The number of promoted electrons in arsine from density matrices under an energy cap

Arsine, AsH₃, has three equal bonds from As, spaced evenly about the z axis at the polar angle ∠HAsz, one of them in the yz plane. It has As–H = 1.53 Å and ∠HAsz = 56°. Ĥ is the Coulomb Hamiltonian of 8 electrons (28 more are frozen) in 7 orbitals: 7a₁² 5e⁴ 8a₁² of Hartree–Fock (RHF) in cc-pVDZ, and the 3 virtual combinations closest to the STO-3G space. Its rounded integrals define a finite-basis problem, not the continuum one. Energies are in mEh, with totals counted from E(RHF) = −2235.898 Eh. The Fock levels are 7a₁ −829 (68% on As), 5e −491 (57% on H), 8a₁ −381 (84% on As), 6e 324 (57% on As) and 9a₁ 477 (52% on H). Percentages are uncertified weights of orbitals on sets of like atoms and, below, of vectors in excitations i → a of the RHF determinant (only the largest are listed).

ψ is the lowest of 260 ¹A′ states (in Cs), and A is the number of promoted electrons, the total occupation of the orbitals that RHF leaves empty. Operators are projected on these states. Enclose ⟨A⟩ in ψ by semidefinite programs over the 365 elements of the one- and two-electron density matrices, given the electron number N, the spin S and an upper bound U on the energy. Bounds are rounded outwards. Widths are taken from the printed bounds; other table entries, intermediate steps and diagnostics use unrounded values.

The one-electron matrix of A has the rounded eigenvalues 0 (×4), 1 (×3). Filling the unrounded ones from either end with 4 pairs gives A₋ = 0 ≤ A ≤ A₊ = 6. Every state has ⟨O†O⟩ ≥ 0 for O ~ aa (D), a†a† (Q) and a†a (G), and ⟨O†O + OO†⟩ ≥ 0 for aaa (T1) and a†aa (T2). For O ~ a†a that keep its spin and spatial symmetry, the eigenstate ψ also obeys 11 Brillouin equations ⟨[Ĥ, O]⟩ = 0 (B) and, being the lowest, stability, ⟨[O†, [Ĥ, O]]⟩ ≥ 0 (St). So ⟨A⟩ lies between the extremes of A over all density matrices that pass these tests and have ⟨Ĥ⟩ ≤ U; no gap is needed. With U = −49.24, from full CI, verified dual solutions give these intervals, whose widths are in units of 0.0882, the distance from RHF's 0 to the uncertified true 0.0882:
conditions | largest block | seconds | energy ≥ | ⟨A⟩ | width
D and occupations ≤ 2 | 18 | 0.24 | −1792 | [A₋, 4.52] | 51
DQ | 18 | 0.35 | −97 | [0.01, 0.50] | 5.6
DQG | 29 | 0.92 | −54.8 | [0.04, 0.18] | 1.6
DQG + B | 29 | 0.82 | −54.8 | [0.04, 0.18] | 1.6
DQG + T1 + T2 | 185 | 23 | −49.287 | [0.083, 0.095] | 0.14
DQG + T1 + T2 + B | 185 | 24 | −49.287 | [0.083, 0.095] | 0.14

B removes under 3% of the DQG width. It cannot raise the energy bound, since the relaxed set is closed under orbital rotations. T1 and T2 take the distance from that bound to U from 5.56 to 0.047, for which a square-root law predicts a width of 0.14×√(0.047/5.56) ≈ 0.013; it is 0.012. Keeping occupations between 0 and 2, DQG + B gives [0.04, 0.19] without D, [0.03, 0.28] without Q and [0.01, 0.49] without G.

On states of this N and S, with the squares O†O sorted by O's spin, the DQG certificates read, with rounded multipliers, A − 0.04 ⪰ 0.00396(U − Ĥ) + squares, whose mean in ψ includes 40% from singlet G, 28% from triplet G and 13% from singlet Q; and 0.18 − A ⪰ 0.00775(U − Ĥ) + squares, whose mean in ψ includes 36% from singlet G, 29% from singlet Q and 25% from triplet G. DQG's extreme one-electron density matrices (uncertified) differ most in:
element | of A | at the minimum | in ψ | at the maximum
6e (one orbital) | 1 | 0.017 | 0.032 | 0.068
5e (one orbital) | 0 | 1.985 | 1.971 | 1.944
8a₁ | 0 | 1.990 | 1.980 | 1.956
9a₁ | 1 | 0.012 | 0.024 | 0.040
The minimum has |⟨[Ĥ, O]⟩| = 2.4 for the rotation of 7a₁ into 9a₁, and a violated doublet T2 condition, led by a†(5e) a(5e) a(9a₁). The maximum has |⟨[Ĥ, O]⟩| = 5.6 for the rotation of 8a₁ into 9a₁, and a violated doublet T2 condition, led by a†(5e) a(5e) a(6e).

Looser caps give these intervals, beside the extremes over genuine states under the same cap:
cap U | all ¹A′ states (uncertified) | DQG | DQG + B | DQG + B + St
none | – | [A₋, A₊] | [A₋, A₊] | [A₋, 3.88]
0 (RHF) | [0.00, 0.36] | [A₋, 0.41] | [A₋, 0.41] | [A₋, 0.41]
−47.8 (CISD) | [0.060, 0.122] | [0.04, 0.19] | [0.04, 0.19] | [0.04, 0.19]
−49.24 (full CI) | [0.0861, 0.0904] | [0.04, 0.18] | [0.04, 0.18] | [0.04, 0.18]

With no cap, B and St leave 65% of DQG's interval, and B alone 100%. Every other configuration has A ≥ 1, so the RHF determinant has a weight of at least 0.905 in ψ.